Rydberg blockade on a triangulated polyhedron with 12 vertices, at detuning Δ = 0

Among 12 atoms, the blockaded pairs are the path 1–2–…–12, 1–3, 1–4, 1–5, 2–5, 2–6, 2–7, 3–7, 3–8, 3–9, 4–9, 4–10, 5–10, 5–12, 6–11, 6–12, 7–11, 8–11, 9–11, 10–12. No such pair may be doubly excited. In units of half the Rabi frequency, H = −Σ σˣᵢ − Δk on the allowed configurations, where k counts excited atoms and Δ = 0. Bound the lowest energy E₀.

Bounds, including those on Hψ/ψ, ⟨k⟩ and the cliques' levels, are rounded outwards (lower ones down, upper ones up). Widths come from the printed bounds.

Keeping the blockade only inside the cliques {1,2,3}, {4,9,10}, {5,6,12}, {7,8,11} enlarges the space, which can only lower the energy. Each clique is then a superatom whose drive grows as √size, with lowest level −√3 > −1.733, so E₀ ≥ −4×1.733 = −6.932.

Off-diagonal elements are ≤ 0, so E₀ ≥ min Hψ/ψ for any ψ > 0 (Barta). The N(k) configurations with k excitations leave at most F(k) atoms free to be excited. Take ψ = 0.58ᵏ. Then Hψ/ψ (last column) is lowest for an excited set that leaves the most free:
k | N | such a set | its free atoms | F | −k/0.58 − 0.58F ≥
0 | 1 | {} | {1…12} | 12 | −6.96
1 | 12 | {1} | {6…12} | 7 | −5.79
2 | 36 | {1,6} | {8,9,10} | 3 | −5.19
3 | 23 | {1,6,8} | {10} | 1 | −5.76
4 | 3 | {1,6,8,10} | {} | 0 | −6.9
So this ψ gives E₀ ≥ −6.96. From above, ψ = 0.5ᵏ weights the rows by N×0.25ᵏ ≈ 1, 3, 2.25, 0.359, 0.0117. The unrounded weights give ⟨k⟩ ≥ 1.3026, so E₀ ≤ −(2/0.5)⟨k⟩ ≤ −5.21.

Now let ψ be any function of k. Barta gives E₀ ≥ −5.7 if every ratio r(k) = ψ(k+1)/ψ(k) has F(k)r(k) ≤ 5.7 − k/r(k−1). Rounding each down:
  r(0) = 5.7/12 → 0.475
  r(1) = (5.7 − 1/0.475)/7 → 0.5135
  r(2) = (5.7 − 2/0.5135)/3 → 0.6017
  r(3) = (5.7 − 3/0.6017)/1 → 0.7141
and finally 5.7 − 4/0.7141 ≈ 0.099 ≥ 0. This is a tridiagonal eigenproblem with squared off-diagonals (k+1)F(k) = 12, 14, 9, 4. Rayleigh's upper bound replaces F(k) by its mean (k+1)N(k+1)/N(k), giving 12, 2²×36/12 ≈ 12.0, 3²×23/36 ≈ 5.75, 4²×3/23 ≈ 2.09.

Or each excited atom brings its own factor:
atoms | neighbours | factor | true occupation ≈
1, 8, 12 | 1: {2,3,4,5} | 0.73 | 0.19
2, 4, 6, 7, 9, 10 | 2: {1,3,5,6,7} | 0.51 | 0.12
3, 5, 11 | 3: {1,2,4,7,8,9} | 0.45 | 0.04
Of the 75 configurations, none is worse than the first of these three:
  {3,5,11} excited, none free: −3/0.45 ≥ −6.667
  {1,6,8,10} excited, none free: −2/0.73 − 2/0.51 ≥ −6.662
  none excited, all free: −3×0.73 − 6×0.51 − 3×0.45 ≥ −6.600
So E₀ ≥ −6.667, against −6.96 with one factor.

Barta's and Rayleigh's bounds, each optimized separately, with parameters counted after symmetry and widths relative to the 5.3269 that driving provably gains:
  ψ(k), from the two tridiagonal eigenvalues (4 parameters): [−5.6984, −5.2447], 8.5%
  a factor per excited atom (3 parameters): [−6.6311, −5.2920], 25%
  × a function of k (6 parameters): [−5.6291, −5.3105], 6.0%
  × a factor per free atom (9 parameters): [−5.3800, −5.3257], 1.0%
  × second-neighbour pair factors (13 parameters): [−5.3341, −5.3268], 0.14%
  eigenvector (all 75 configurations): [−5.3270, −5.3269]

Elsewhere ψ(k) gives [−2.42, −2.33] at Δ = −4, [−10.11, −9.31] at Δ = 2 and [−80.21, −80.10] at Δ = 20. For large Δ the ends approach −4Δ − 4/Δ and −4Δ − 2.09/Δ.